Orientation of ²⁸Si¹³⁰Te in 150 kV/cm and 10 GW/cm²

Treat ²⁸Si¹³⁰Te as a rigid linear rotor with B = 4.168 GHz. A static field of 150 kV/cm acts on its dipole of 0.86 D, and a nonresonant laser of 10 GW/cm², polarized along that field, acts on its polarizability anisotropy of 7 Å³ (B3LYP/def2-TZVPPD). The coupling is 0.5034 GHz per D·kV/cm and 0.3163 GHz per Å³·GW/cm². In units of B, rounded, with constants dropped and nuclear spin ignored,

H = J² − 15.6 cos θ − 5.31 cos²θ,

where θ is the angle between axis and field. The angular momentum J has projection M = 2 on the field. Bound the lowest energy E in this sector, and its ⟨cos θ⟩. All claims are about this model, not about experiment.

Bounds, including derived ones and the tabulated min U and max U, are rounded outwards (lower ones down, upper ones up). Slacks come from the printed numbers.

Put c = cos θ and write the state's θ dependence as (1 − c²)f(c). Then H takes f to −(1 − c²)f″ + 6cf′ + (6 − 15.6c − 5.31c²)f. Dropping the derivatives gives E ≥ −14.91, from c = 1. The field-free state f = 1 has ⟨c⟩ = 0 and ⟨c²⟩ = 1/7, so E ≤ 5.242.

For f = exp(∫W dc) the local energy is

U = 6 − 15.6c − 5.31c² + 6cW − (1 − c²)(W′ + W²),

and Barta's inequalities put E between its least and greatest values on [−1, 1]. The least is concave in W, so finding a good polynomial W is a convex problem.

W = 2.46 gives U = −0.0516 − 0.84c + 0.7416c², with minimum −0.2895 at c = 0.57.

W = 2.5013 − 0.0582c gives U ≈ −0.1983 − 0.30105c + 0.53571c² − 0.29115c³ + 0.00339c⁴, with minima −0.2517 at c = 0.43 and −0.2514 at c = 1.

W = 2.51827 − 0.10165c + 0.0292c² gives U ≈ −0.240034 − 0.036816c + 0.162734c² − 0.272428c³ + 0.156547c⁴ − 0.005936c⁵ + 0.000853c⁶, with minima −0.24282 at c = 0.19 and −0.24282 at c = 0.71.

In the table, Ritz's upper bound uses a polynomial f of one degree more than W. Degree 25 gives E ≤ −0.24158953, which is 5.48 below the field-free state's energy. Slack is the distance from min U up to that bound, relative to 5.48. The moments are those of the dual optimum, an uncertified distribution on the lowest points of U.

degree of W | min U | slack | max U | Ritz | ⟨c⟩ | ⟨c²⟩ | time
0 | −0.290 | 0.88% | 1.6 | 1.4 | 0.562 | 0.315 | 30 ms
1 | −0.252 | 0.19% | 1.0 | 0.07 | 0.542 | 0.344 | 50 ms
2 | −0.2429 | 0.024% | 0.40 | −0.205 | 0.537 | 0.350 | 80 ms
3 | −0.24190 | 0.0057% | 0.14 | −0.2389 | 0.537 | 0.351 | 100 ms
5 | −0.241603 | 0.00025% | −0.151 | −0.2415852 | 0.537 | 0.351 | 200 ms
7 | −0.24159016 | 1.1×10⁻⁵% | −0.225 | −0.24158953 | 0.537 | 0.351 | 300 ms

The state of degree 25 has ⟨c⟩ = 0.537 and ⟨c²⟩ = 0.351. Altogether −0.24159016 ≤ E ≤ −0.24158953, or about −1.007 GHz for ²⁸Si¹³⁰Te. Barta's lower bound is closer than Ritz's upper one at degree 0, 1, 2 and 3. The constant W = 15.6/6 would make U flat, and the bound exact, if the cos²θ coupling were W² ≈ 6.76 in place of 5.31.

E is concave in the coupling x = 15.6 of cos θ, with slope −⟨cos θ⟩. Lower bounds on either side (each from its own W), with the Ritz bound at x (rounded up), therefore enclose the slope. W of degree 0 gives E ≥ 0.26 at x = 14.6 and E ≥ −0.86 at 16.6, so (0.26 + 0.24)/1 ≤ ⟨cos θ⟩ ≤ (−0.24 + 0.86)/1, or 0.50 ≤ ⟨cos θ⟩ ≤ 0.62. W of degree 1 gives E ≥ 0.283 at x = 14.6 and E ≥ −0.8 at 16.6, so (0.283 + 0.241)/1 ≤ ⟨cos θ⟩ ≤ (−0.241 + 0.8)/1, or 0.524 ≤ ⟨cos θ⟩ ≤ 0.559. W of degree 7 gives E ≥ −0.2362236 at x = 15.59 and E ≥ −0.2469581 at 15.61, so (−0.2362236 + 0.2415895)/0.01 ≤ ⟨cos θ⟩ ≤ (−0.2415895 + 0.2469581)/0.01, or 0.53659 ≤ ⟨cos θ⟩ ≤ 0.53686. The mean dipole of ²⁸Si¹³⁰Te along the field is between 0.46146 and 0.46170 D.

Gaps and ratios use the printed bounds unless stated. Intermediate decimals and uncertified values are each rounded from full precision. The final lower bound is the table's at degree 7.